Glauber dynamics of a lattice gas on the two-leg ladder

Every site of the two-leg ladder (each site has 2 leg bonds and 1 rung bond) has a particle (●) or none (○). A configuration's weight has a factor 1/2 per leg bond with both ends occupied, 0 per rung bond with both ends occupied and 3/2 per particle. At rate 1 each site is redrawn given the rest. Bound the generator's least nonzero decay rate Δ, for all large periodic systems whose length is a multiple of 6 cells.

All bounds and ranges are rounded outwards (lower limits down, upper ones up). The percentage width comes from the printed bounds.

Dobrushin's bound. A one-site difference between two coupled copies heals at rate 1. It spreads to a neighbour no faster than its influence, the total variation by which it changes that neighbour's law. So Δ ≥ 1 − Σ influence. Throughout, outside neighbours are treated as independent, even if shared or adjacent, which only adds cases. A site's law, as one neighbour (the partner) changes, with one row for each value of its odds:
other neighbours | odds ●:○ without the partner | P(●) if the partner is ●, ○ | influence
leg bond:
leg ●, rung ● | 0:1 | 0, 0 | 0
leg ●, rung ○ | 3:4 | 3/11, 3/7 | 12/77
leg ○, rung ○ | 3:2 | 3/7, 3/5 | 6/35
rung bond:
leg ●● | 3:8 | 0, 3/11 | 3/11
leg ●○ | 3:4 | 0, 3/7 | 3/7
leg ○○ | 3:2 | 0, 3/5 | 3/5
Here 1 − (2·6/35 + 1·3/5) gives Δ ≥ 2/35.

Pairs. Minus the generator is a sum H of projectors hₓ = 1 − (conditional average over site x), which commute unless adjacent, so H² ≥ H + Σ{h,h′} over bonds. Also {h,h′} ≥ −c(h + h′), with c the two sites' maximal correlation given the rest. The largest distinct values:
bond | their odds without each other | joint weights | c²
leg | 3:2, 3:2 | [[9,12], [12,8]] | 72²/(21·20·21·20) = 36/1225
rung | 3:2, 3:2 | [[0,3], [3,2]] | 9²/(3·5·3·5) = 9/25
So the largest c on each bond equals the largest influence, and this gains nothing on Dobrushin.

The coefficient of h may depend on the other sites, which h leaves alone. An exact check shows {h,h′} + ah + a′h′ ≥ 0 with these a, listed by the site's odds without its partner, for partner ●, ○ (a dash where h vanishes):
leg bond: 3:4 → 0.26, 0.12; 3:2 → 0.25, 0.1
rung bond: 3:8 → –, 0.28; 3:4 → –, 0.43; 3:2 → –, 0.61
Over its bonds, a site's a add up to 2·0.26 + 0.28 = 0.8 amid leg ●●, rung ○; 0.12 + 0.25 + 0.43 = 0.8 amid leg ●○, rung ○; 2·0.1 + 0.61 = 0.81 amid leg ○○, rung ○. The largest possible sum is 0.81, so Δ ≥ 0.19.

Clusters. A semidefinite program shares the products in H² among the bonds and the connected sets of k sites, so that each set's Σb{h,h′} + Σah is ≥ 0 for every boundary. Then Δ ≥ 1 − Σa, summed over the sets that contain a site.
k | shapes | boundary cases | Δ ≥ (each a constant) | Δ ≥ (each a depends on the neighbours) | unknowns in the latter | seconds
2 | 2 | 11 | 0.0571 | 0.213 | 7 | 0.02
3 | 2 | 40 | 0.176 | 0.261 | 30 | 0.03
4 | 5 | 113 | 0.244 | 0.291 | 73 | 0.3
5 | 6 | 316 | 0.265 | 0.293 | 158 | 2
Without the positive products of non-neighbours, k = 5 gives 0.255.

Upper bound. Δ ≤ ⟨H²⟩/⟨H⟩ for any test function. Take Σεₓuₓ, with u = 1, 0 on ●, ○ and ε alternating in sign. With dₓ = hₓuₓ, the ratio is 1 + 2Σ_bonds Re(ε*ε′)⟨dd′⟩/Σ_sites |ε|²⟨d²⟩. Each average lies between its extremes over all boundary conditions of a surrounding patch:
patch | ⟨d²⟩ | ⟨dd′⟩ leg | ⟨dd′⟩ rung | Δ ≤
6 sites (0.01 s) | 0.145 to 0.171 | 0.0126 to 0.0233 | 0.0726 to 0.0769 | 0.429
10 sites (0.02 s) | 0.155 to 0.162 | 0.0145 to 0.0167 | 0.0736 to 0.0739 | 0.367
14 sites (0.04 s) | 0.157 to 0.16 | 0.0157 to 0.0162 | 0.07379 to 0.07382 | 0.343
20 sites (0.8 s) | 0.1584 to 0.1587 | 0.01587 to 0.01591 | 0.073798 to 0.0738 | 0.335
Per cell, the last is 1 + (−4·0.01587 − 2·0.073798)/(2·0.1587). So 0.293 ≤ Δ ≤ 0.335, a width of 13% of the upper bound.